Lowest level of a polyomino of 13 squares with repulsive walls

A · · · ·
B C D E F
G H I J K
L · M · ·

In the union of these 13 unit squares, a particle has the energy ∫|∇ψ|² + ∮αψ², so that ∂ψ/∂n + αψ = 0 on the boundary. Here α = 5 on every wall. Bound the lowest eigenvalue λ, in the continuum. How does λ respond to a change of one wall?

Bounds are rounded outwards (lower ones down, upper ones up). Gaps come from the printed bounds.

A constant ψ gives λ ≤ (5×20)/13 = 100/13. Along a straight run of squares, the energy per unit probability is at least the lowest level of an interval with the same length and end coefficients.

direction | runs | length | α at the ends | level ≥
along x | A, L, M | 1 | 5, 5 | 5.218
along x | BCDEF, GHIJK | 5 | 5, 5 | 0.338
along y | ABGL | 4 | 5, 5 | 0.510
along y | CH, EJ, FK | 2 | 5, 5 | 1.726
along y | DIM | 3 | 5, 5 | 0.856

No square's two runs are cheaper than B's, so slicing gives λ ≥ 0.848.

From above, try a piecewise bilinear ψ with these corner values:

 0  0  ·  ·  ·  ·
 1  3  5  5  3  1
 2 14 20 20 13  2
 1  3  6  6  3  1
 0  0  0  0  ·  ·

Summed over A to M, ∫|∇ψ|² = (34 + 610 + 1126 + 1350 + 1084 + 516 + 610 + 1068 + 1176 + 1030 + 516 + 34 + 216)/6 = 4685/3 and ∫ψ² = (52 + 1180 + 4528 + 6300 + 4318 + 1050 + 1180 + 4692 + 6672 + 4480 + 1050 + 52 + 432)/36 = 17993/18. The integral of ψ² is 445/3 where α = 5. So λ ≤ 41460/17993 ≤ 2.305.

Hersch's method gives each shared edge its own number p, and adds p∫ψ² over that edge to the energy on one side and −p∫ψ² on the other, which changes nothing in total. Each square then separates into intervals with these Robin coefficients at their ends (α at walls), and λ is at least the lowest square's level. The table gives each interval's two coefficients and its ground state, with rounded constants and coordinates measured within the square, and adds up the exact levels, each rounded down.

square | x ends: ground state | y ends: ground state | level ≥
A | (5, 5): sin(2.28x + 0.43) | (−1.86, 5): sinh(1.81(1−y) + 0.38) | 5.218 − 3.293 = 1.925
B | (5, −0.5): sin(0.880x + 0.17) | (0.01, 1.86): sin(1.06(1−y) + 0.52) | 0.774 + 1.126 = 1.900
C | (0.5, −0.1): cos(0.555x − 0.73) | (−0.08, 5): sin(1.26(1−y) + 0.25) | 0.308 + 1.588 = 1.896
D | (0.1, 0.22): cos(0.555x − 0.18) | (−0.08, 5): sin(1.26(1−y) + 0.25) | 0.308 + 1.588 = 1.896
E | (−0.22, 0.76): cos(0.561x + 0.37) | (−0.08, 5): sin(1.26(1−y) + 0.25) | 0.314 + 1.588 = 1.902
F | (−0.76, 5): sin(0.425(1−x) + 0.085) | (0, 5): cos(1.31y) | 0.181 + 1.726 = 1.907
G | (5, −0.49): sin(0.892x + 0.18) | (1.86, −0.01): sin(1.05y + 0.51) | 0.795 + 1.098 = 1.893
H | (0.49, −0.3): sin(0.201x + 0.39) | (5, 0.08): sin(1.36y + 0.27) | 0.040 + 1.858 = 1.898
I | (0.3, 0.41): cos(0.817x − 0.35) | (1.86, 0.08): sin(1.11y + 0.54) | 0.667 + 1.224 = 1.891
J | (−0.41, 0.76): sin(0.185(1−x) + 0.24) | (5, 0.08): sin(1.36y + 0.27) | 0.034 + 1.858 = 1.892
K | (−0.76, 5): sin(0.425(1−x) + 0.085) | (5, 0): cos(1.31(1−y)) | 0.181 + 1.726 = 1.907
L | (5, 5): sin(2.28x + 0.43) | (5, −1.86): sinh(1.81y + 0.38) | 5.218 − 3.293 = 1.925
M | (5, 5): sin(2.28x + 0.43) | (5, −1.86): sinh(1.81y + 0.38) | 5.218 − 3.293 = 1.925

Hence λ ≥ 1.891, set by I. Subdividing tightens this. Each row below uses the optimal p on its grid for the lower bound, and Rayleigh–Ritz with piecewise biquadratic functions for the upper one. Graded parts grow as 1:3:5:… from both ends.

parts per side | numbers p | functions | lower | upper | gap/upper | time
1 | 16 | 73 | 1.897 | 1.937 | 2.1% | 8 ms
2 equal | 84 | 249 | 1.909 | 1.928 | 0.99% | 20 ms
4 graded | 376 | 913 | 1.9212 | 1.9258 | 0.24% | 40 ms
8 graded | 1584 | 3489 | 1.9242 | 1.9255 | 0.068% | 0.1 s
16 graded | 6496 | 13633 | 1.92514 | 1.92545 | 0.016% | 0.6 s

With a single wall changed, the same two methods give these enclosures of λ, for seven of the twelve walls.

wall | α | lower | upper
bottom of L | 5 → 0 | 1.923 | 1.924
bottom of H | 5 → 0 | 1.599 | 1.603
left of ABGL | 5 → 0 | 1.312 | 1.314
right of L | 5 → 0 | 1.902 | 1.904
left of M | 5 → 0 | 1.845 | 1.847
bottom of M | 5 → 0 | 1.916 | 1.917
bottom of JK | 5 → 0 | 1.424 | 1.427